Making a bootstrap see the offset charge of two capacitively coupled Josephson junctions

Superconducting islands 1 and 2 and the ground, 0, are joined by the junctions 1–0 and 2–0. A junction of the default area, 1, has capacitance C and Josephson energy 0.25, in units of e²/2C. A further capacitance C joins 1–2. H = 4(n − g)ᵀc⁻¹(n − g) + V, where c is the capacitance matrix in units of C, nⱼ = −i ∂/∂φⱼ counts Cooper pairs, with no cut-off, the offset charges are g = (0.5, 0.75), and
  V = −0.25 cos φ₁ − 0.25 cos φ₂.
Bound the ground energy E₀.

Bounds, including those on the charging energy, ε and the shift, are rounded outwards (lower ones down, upper ones up). Gaps and percentages come from the printed numbers.

Here c = [2, −1; −1, 2], so the charging energy at g = 0 is (8n₁² + 8n₁n₂ + 8n₂²)/3. With the offsets it is (16n₁² + 16n₁n₂ + 16n₂² − 28n₁ − 32n₂ + 19)/6. With uⱼ = exp(iφⱼ), n − g has the same commutators as n, so squares alone can't prove more than the ground energy at g = 0. But charges are integers, which makes each of these products P nonnegative:
  n₁(n₁ − 1), n₂(n₂ − 1), (n₁ + n₂ − 1)(n₁ + n₂ − 2), (n₁ − n₂)(n₁ − n₂ + 1)

Subtracting
  1.5n₁(n₁ − 1) + 0.4n₂(n₂ − 1) + 0.3(n₁ + n₂ − 1)(n₁ + n₂ − 2)
leaves the charging energy (26n₁² + 62n₁n₂ + 59n₂² − 68n₁ − 121n₂ + 77)/30, which is at least 0.4819 for all real n. Its offset can only raise the energy, so E₀ ≥ 0.4819 + min ε, where ε is the local energy of any exp F under (26n₁² + 62n₁n₂ + 59n₂²)/30 + V. Take
  F = 0.21 cos φ₁ + 0.11 cos φ₂
  ∂₁F = −0.21 sin φ₁
  ∂₂F = −0.11 sin φ₂
  ε = (−18605 − 40800 cos φ₁ − 20200 cos φ₂ + 11466 cos 2φ₁ + 14322 cos(φ₁ + φ₂) − 14322 cos(φ₁ − φ₂) + 7139 cos 2φ₂)/600000
A sum of squares proves ε ≥ −0.14, so E₀ ≥ 0.3419. With more harmonics,
  F = 0.27 cos φ₁ + 0.12 cos φ₂ − 0.01 cos 2φ₁ − 0.01 cos(φ₁ + φ₂) + 0.05 cos(φ₁ − φ₂)
  ε = (−28276 − 7992 cos φ₁ − 3972 cos φ₂ − 1516 cos 2φ₁ − 9412 cos(φ₁ + φ₂) + 2684 cos(φ₁ − φ₂) + 8166 cos 2φ₂ − 2808 cos 3φ₁ − 4566 cos(2φ₁ + φ₂) + 138 cos(2φ₁ − φ₂) − 2160 cos(φ₁ + 2φ₂) + 3360 cos(φ₁ − 2φ₂) + 104 cos 4φ₁ + 228 cos(3φ₁ + φ₂) + 100 cos(3φ₁ − φ₂) + 147 cos(2φ₁ + 2φ₂) + 575 cos(2φ₁ − 2φ₂))/600000
Now ε ≥ −0.099, so E₀ ≥ 0.3829. On the charge states (0, 0), (0, 1), (0, 2), (1, 0), (1, 1),
  H = [19/6, −0.125, 0, −0.125, 0; −0.125, 0.5, −0.125, 0, −0.125; 0, −0.125, 19/6, 0, 0; −0.125, 0, 0, 7/6, −0.125; 0, −0.125, 0, −0.125, 7/6],
and the vector (0.05, 1, 0.05, 0.04, 0.19) gives E₀ ≤ 0.4651.

Level L imposes ⟨O†O⟩ ≥ 0 on products of up to L of V's exponentials, or up to L − 1 and one charge, and ⟨O†PO⟩ ≥ 0 on products of up to L − 1. The duals are checked exactly. The gap is the distance to the best upper bound, relative to the shift E₀(g) − E₀(0) ≈ 0.485.

L | free moments | lower bound without P | with P | gap | seconds
1 | 15 | −0.049 | 0.383 | 0.16 | 0.02
2 | 67 | −0.02343 | 0.46115 | 8.2×10⁻⁴ | 0.1
3 | 167 | −0.02338160 | 0.46154889 | 1.8×10⁻⁶ | 2

A trial state with all |nⱼ| ≤ 15 gives E₀ ≤ 0.46154975. At g = 0, the last bound without P and a similar trial state put E₀(0) in [−0.02338160, −0.02338151], so the shift lies in [0.48493040, 0.48493135]. At level 2 the heaviest term with P is about 1.4 O†PO, with P = n₁(n₁ − 1) and O ≈ 1 + 0.1u₂⁻¹, rounded to tenths and without any smaller terms.

kept at level 2 (selected cases) | lower bound | part of the full gain
no P | −0.0235 | 0%
only ⟨P⟩ ≥ 0 | 0.4414 | 95.9%
only single islands' P | 0.4581 | 99.4%
only P = n₁(n₁ − 1) | 0.4383 | 95.3%
only P = n₂(n₂ − 1) | 0.0996 | 25.4%
only P = (n₁ + n₂ − 1)(n₁ + n₂ − 2) | 0.0977 | 25.0%
everything | 0.4611 | 100%

The last optimum without P has ⟨n⟩ = g, and its least ⟨P⟩ is ⟨n₁(n₁ − 1)⟩ = −0.25, which no integer charge allows.

As the first offset varies, with the products P shifted to follow it:

g₁ | E₀, from level 2 and a trial state
0 | [0.13855, 0.13870]
0.2 | [0.115077, 0.115158]
0.4 | [0.29784, 0.29799]
0.6 | [0.6280, 0.6293]
0.8 | [0.36412, 0.36448]